Limits on short-range order in an alloy on the trellis lattice

The infinite trellis lattice has sites (0,0), (0,1), repeated with periods (2,0) and (1,2), with metric R² = x² + 3y². A fraction θ of the sites hold solute atoms (n = 1), and the rest host atoms (n = 0). Each symmetry class of pairs has a mean P = ⟨nᵢnⱼ⟩ and a Warren–Cowley parameter α = (P − θ²)/(θ − θ²).

class | R² | example | pairs per site
1 | 3 | (0,0) to (0,1) | 1/2
2 | 4 | (1,−1) to (0,0) | 1
2′ | 4 | (0,0) to (2,0) | 1
7 | 19 | (0,0) to (4,1) | 1

Bound α₇ from both sides, over all arrangements with (θ, α₁, α₂, α₂′) = (1/3, 0.7, −0.4, −0.05), (1/4, 0.4, 0.05, 0.75), (1/4, −0.15, −0.25, 0.8), (2/5, −0.5, −0.3, −0.4) or (2/5, −0.4, −0.5, −0.15).

An inequality that holds in every state of a small cluster can be averaged over all the cluster's symmetry images. That makes it a linear constraint on the moments (θ, P₁, P₂, P₂′, P₇) in any configuration, periodic or not. Below, a, b, c, … are the values on a cluster's sites, in order, and brackets give the classes of their pairs. Coexisting domains of periodic structures attain any weighted mean of their moments.

For (1/3, 0.7, −0.4, −0.05), P = (1 + 2α)/9.
Trivially P₁ ≥ 0, so α₁ ≥ −1/2. Let I be solute atoms only where 2x − y ≡ 0, 1 mod 6 (6-site cell), with moments (1/3, 0, 0, 0, 1/6). Pure I attains it.
On the pair a (0,0), b (0,1) [in class 1], L₁ = ⟨b(1−a)⟩ = θ − P₁ ≥ 0.
P₁ = θ − L₁ ≤ 1/3, so α₁ ≤ 1. Let II be the pure host, with moments (0, 0, 0, 0, 0). Let III be the pure solute, with moments (1, 1, 1, 1, 1). The mixture (2/3) II + (1/3) III attains it.

Now fix α₁ = 0.7, so that P₁ = 4/15.
Trivially P₂ ≥ 0, so α₂ ≥ −1/2. Let IV be solute atoms only where x ≡ 0 mod 2 (4-site cell), with moments (1/2, 1/2, 0, 1/2, 1/2). The mixture (4/15) II + (1/5) I + (8/15) IV attains it.
On (1,−1), (0,0) [in class 2], L₂ = ⟨a(1−b)⟩ = θ − P₂ ≥ 0.
P₂ = θ − L₂ ≤ 1/3, so α₂ ≤ 1. Let V be solute atoms only where x + y ≡ 0 mod 2 (4-site cell), with moments (1/2, 0, 1/2, 1/2, 0). The mixture (3/5) II + (2/15) V + (4/15) III attains it.

Now fix α₂ = −0.4, so that P₁ = 4/15 and P₂ = 1/45.
Trivially P₂′ ≥ 0, so α₂′ ≥ −1/2. Let VI be solute atoms only where 2x + 5y ≡ 0, 1, 9 mod 10 (10-site cell), with moments (3/10, 0, 0, 0, 0). Let VII be solute atoms only where x ≡ 0 mod 3 (6-site cell), with moments (1/3, 1/3, 0, 0, 0). Let VIII be solute atoms only where 2x − y ≡ 0, 7 mod 8 (4-site cell), with moments (1/2, 1/2, 1/4, 0, 1/2). The mixture (1/45) II + (2/9) VI + (2/3) VII + (4/45) VIII attains it.
On (0,0), (2,0) [in class 2′], L₃ = ⟨b(1−a)⟩ = θ − P₂′ ≥ 0.
P₂′ = θ − L₃ ≤ 1/3, so α₂′ ≤ 1. Let IX be solute atoms only where y ≡ 1 mod 2 (2-site cell), with moments (1/2, 0, 0, 1/2, 0). The mixture (16/45) II + (2/15) IX + (22/45) IV + (1/45) III attains it.

Now fix α₂′ = −0.05, so that P₁ = 4/15, P₂ = 1/45 and P₂′ = 1/10.
Trivially P₇ ≥ 0, so α₇ ≥ −1/2. Let X be solute atoms only where x ≡ 0, 2 mod 5 (10-site cell), with moments (2/5, 2/5, 0, 1/5, 0). The mixture (1/10) II + (3/5) VII + (1/6) X + (4/45) IX + (2/45) V attains it.
On (0,0), (4,1) [in class 7], L₄ = ⟨b(1−a)⟩ = θ − P₇ ≥ 0.
P₇ = θ − L₄ ≤ 1/3, so α₇ ≤ 1. Let XI be solute atoms only at (0,0), (0,1), with periods (4,0), (2,4) (8-site cell), with moments (1/4, 1/4, 0, 0, 1/4). Let XII be solute atoms only where x + 4y ≡ 0, 1, 2 mod 8 (16-site cell), with moments (3/8, 0, 0, 1/8, 3/8). The mixture (26/45) XI + (8/45) XII + (7/45) IV + (4/45) VIII attains it. These bounds on α₇ span 100% of a lone pair's range, −1/2 to 1.

For (1/4, 0.4, 0.05, 0.75), P = (1 + 3α)/16, so P₁ = 11/80, P₂ = 23/320 and P₂′ = 13/64.
On the 4-site cluster a (0,1), b (0,0), c (2,0), d (4,0) [ab in class 1; bc, cd in 2′; da in 7], one of a = b, b = c, c = d, d ≠ a must fail. Their failure rates obey (2θ − 2P₁) + 2(2θ − 2P₂′) + (1 − 2θ + 2P₇) ≥ 1, or L₅ = 2θ − P₁ − 2P₂′ + P₇ ≥ 0.
P₇ = P₁ + 2P₂′ + L₅ − 2θ ≥ 7/160, so α₇ ≥ −1/10. The mixture (29/64) II + (15/64) X + (13/160) IX + (23/160) V + (7/80) IV attains it.
On the parallelogram a (0,0), b (−2,0), c (2,1), d (0,1) [da in 1; ab, cd in 2′; bc in 7], one of a = b, b = c, c = d, d ≠ a must fail. Their failure rates obey 2(2θ − 2P₂′) + (2θ − 2P₇) + (1 − 2θ + 2P₁) ≥ 1, or L₆ = 2θ + P₁ − 2P₂′ − P₇ ≥ 0.
P₇ = 2θ + P₁ − 2P₂′ − L₆ ≤ 37/160, so α₇ ≤ 9/10. Let XIII be solute atoms only where 2x − y ≡ 0, 3, 7, 12 mod 16 (8-site cell), with moments (1/2, 0, 1/8, 1/4, 1/2). The mixture (351/640) II + (3/80) IX + (3/16) XIII + (57/320) IV + (31/640) III attains it. These bounds on α₇ span 75% of a lone pair's range, −1/3 to 1.

For (1/4, −0.15, −0.25, 0.8), P = (1 + 3α)/16, so P₁ = 11/320, P₂ = 1/64 and P₂′ = 17/80.
Trivially P₇ ≥ 0, so α₇ ≥ −1/3. Let XIV be solute atoms only where 2x − y ≡ 0, 3 mod 8 (4-site cell), with moments (1/2, 0, 1/4, 0, 0). The mixture (309/640) II + (11/128) X + (243/640) IX + (13/320) XIV + (7/640) V attains it.
P₇ = 2θ + P₁ − 2P₂′ − L₆ ≤ 7/64, so α₇ ≤ 1/4. Let XV be solute atoms only where 6x + 5y ≡ 0, 2, 11, 13, 14, 17, 18, 25, 26, 29 mod 30 (30-site cell), with moments (1/3, 0, 0, 1/5, 4/15). The mixture (31/64) II + (3/64) XV + (11/40) IX + (1/8) XIII + (11/160) IV attains it. These bounds on α₇ span 44% of a lone pair's range, −1/3 to 1.

For (2/5, −0.5, −0.3, −0.4), P = (4 + 6α)/25, so P₁ = 1/25, P₂ = 11/125 and P₂′ = 8/125.
Trivially P₇ ≥ 0, so α₇ ≥ −2/3. The mixture (2/5) VI + (3/25) VII + (16/125) IX + (44/125) XIV attains it.
On a (−2,0), b (0,0), c (2,0), d (0,1), e (2,1), add these lines, whose means follow the arrows:
  e − (b + c + d) → −2θ
  bd + ce → 2P₁
  2ab + bc + de → 4P₂′
  −2ae → −2P₇
  cd − be → 0, in a further class 3, with R² = 7
Over 2⁵ states the least sum is −1, so L₇ = 1 − 2θ + 2P₁ + 4P₂′ − 2P₇ ≥ 0.
P₇ = (1 − 2θ + 2P₁ + 4P₂′ − L₇)/2 ≤ 67/250, so α₇ ≤ 9/20. Let XVI be solute atoms only where 2x − 3y ≡ 0, 5 mod 16 (8-site cell), with moments (1/4, 0, 1/8, 0, 1/4). The mixture (2/25) XVI + (12/25) I + (32/125) XIII + (13/125) XIV + (2/25) VIII attains it. These bounds on α₇ span 67% of a lone pair's range, −2/3 to 1.

For (2/5, −0.4, −0.5, −0.15), P = (4 + 6α)/25, so P₁ = 8/125, P₂ = 1/25 and P₂′ = 31/250.
On a cluster of 14 sites, optimized weights (not listed), checked on all 2¹⁴ states, give L₈ = 13 − 43θ + 5P₁ + 34P₂ + 17P₂′ + 8P₇ ≥ 0.
P₇ = (43θ + L₈ − 13 − 5P₁ − 34P₂ − 17P₂′)/8 ≥ 103/2000, so α₇ ≥ −217/480. The mixture (1/25) VI + (9/25) I + (24/125) VII + (31/125) IX + (4/25) XIV only reaches −5/12.
P₇ = θ − L₄ ≤ 2/5, so α₇ ≤ 1. Let XVII be solute atoms only where 2x − y ≡ 0, 7 mod 16 (8-site cell), with moments (1/4, 0, 0, 0, 1/4). The mixture (2/125) XVII + (96/125) XII + (11/125) XIII + (3/250) IV + (29/250) VIII attains it. These bounds on α₇ span 87% of a lone pair's range, −2/3 to 1.

The searches whose results were kept took 1 s.